Relaxation rate of a birth–death process with saturable gain

A count n = 0, 1, 2, … rises by one at rate b(n) = 12(n + 1)/(n + 3) (saturable gain) and falls by one at rate d(n) = n + 0.25n(n − 1) + 0.05n(n − 1)(n − 2) (decay + pairwise competition + three-body loss). Bound the generator's gap Δ, with no cut-off on n.

Bounds are rounded outwards (lower ones down, upper ones up), and the constant B in Hardy's inequality is rounded up. Percentages come from the printed bounds.

For any observable f, the differences f(n+1) − f(n) decay under a tridiagonal matrix whose row n is −d(n), a(n) = b(n) + d(n+1), −b(n+1). Constants drop out, so its lowest level is Δ. A positive trial vector with successive ratios v(n) gives Chen's Barta-type bound Δ ≥ inf κ(n), κ = a(n) − d(n)/v(n−1) − b(n+1)v(n).
With v = 1, κ = (3n⁴ + 28n³ + 105n² + 224n − 240)/[20(n + 3)(n + 4)], and runs −1, 0.3, 1.5, 99/35, 153/35, 37/6, …. Its least value is at n = 0, and gives no bound.

From π(n+1)/π(n) = b(n)/d(n+1), the equilibrium π runs 0.017, 0.068, 0.16, 0.25, 0.24, 0.16, 0.073, 0.024, 0.0060, …, with median 4. Hardy's inequality gives Δ ≥ 1/(4B), where B is the largest product of a tail's probability and the resistance Σ1/(πb) between it and the median. From the unrounded π, the largest on each side are 0.250 × 1.35 for n ≤ 2 and 0.263 × 0.485 for n ≥ 5. So Δ ≥ 1/(4 × 0.338) ≥ 0.739.

To force κ ≥ x, take p(n) = b(n+1)v(n) from the pivots p(n) = a(n) − x − b(n)d(n)/p(n−1):
n | b | d | a | p at x = 2.47, rounded down | at 2.48, up
0 | 4 | 0 | 5 | 2.53 | 2.52
1 | 6 | 1 | 8.5 | 3.658 | 3.64
2 | 7.2 | 2.5 | 12 | 4.609 | 4.575
3 | 8 | 4.8 | 16.2 | 5.398 | 5.327
4 | 60/7 | 8.2 | 151/7 | 6.08 | 5.898
5 | 9 | 13 | 28.5 | 6.786 | 6.183
6 | 28/3 | 19.5 | 112/3 | 8.043 | 5.418
7 | 9.6 | 28 | 48.4 | 12.5 | −3.692
8 | 108/11 | 38.8 | 3411/55 | – | –
As p(7) ≥ b(8), continue with v = 1. Then κ(8 + j) − 2.47 ≥ (15j⁴ + 620j³ + 9398j² + 61439j + 141876)/[100(j + 11)(j + 12)] ≥ 0, so Δ ≥ 2.47. The pivot −3.692 shows that a finite block has a level at or below 2.48, so Δ ≤ 2.48.

The same two tests, with x optimized:
pivots kept | tail v | Δ ≥ | Δ ≤ | width over the best upper bound | seconds
2 | 1 | 0.0803 | 3.74 | 148% | 0.1
3 | 1 | 0.999 | 3.18 | 88% | 0.1
5 | 1 | 2.23 | 2.65 | 17% | 0.1
6 | 1 | 2.417 | 2.539 | 4.9% | 0.1
8 | 1 | 2.4726 | 2.4783 | 0.23% | 0.1
9 | 1 | 2.47421 | 2.47505 | 0.034% | 0.1
11 | 1 | 2.47444 | 2.47446 | <0.001% | 0.1

So 2.47444 ≤ Δ ≤ 2.47446, a width of under 0.001% of the upper bound. Hardy reaches 30% of that bound. The test function n has ⟨b⟩/Var n ≈ 8.109/2.402, about 1.36 times that bound (uncertified).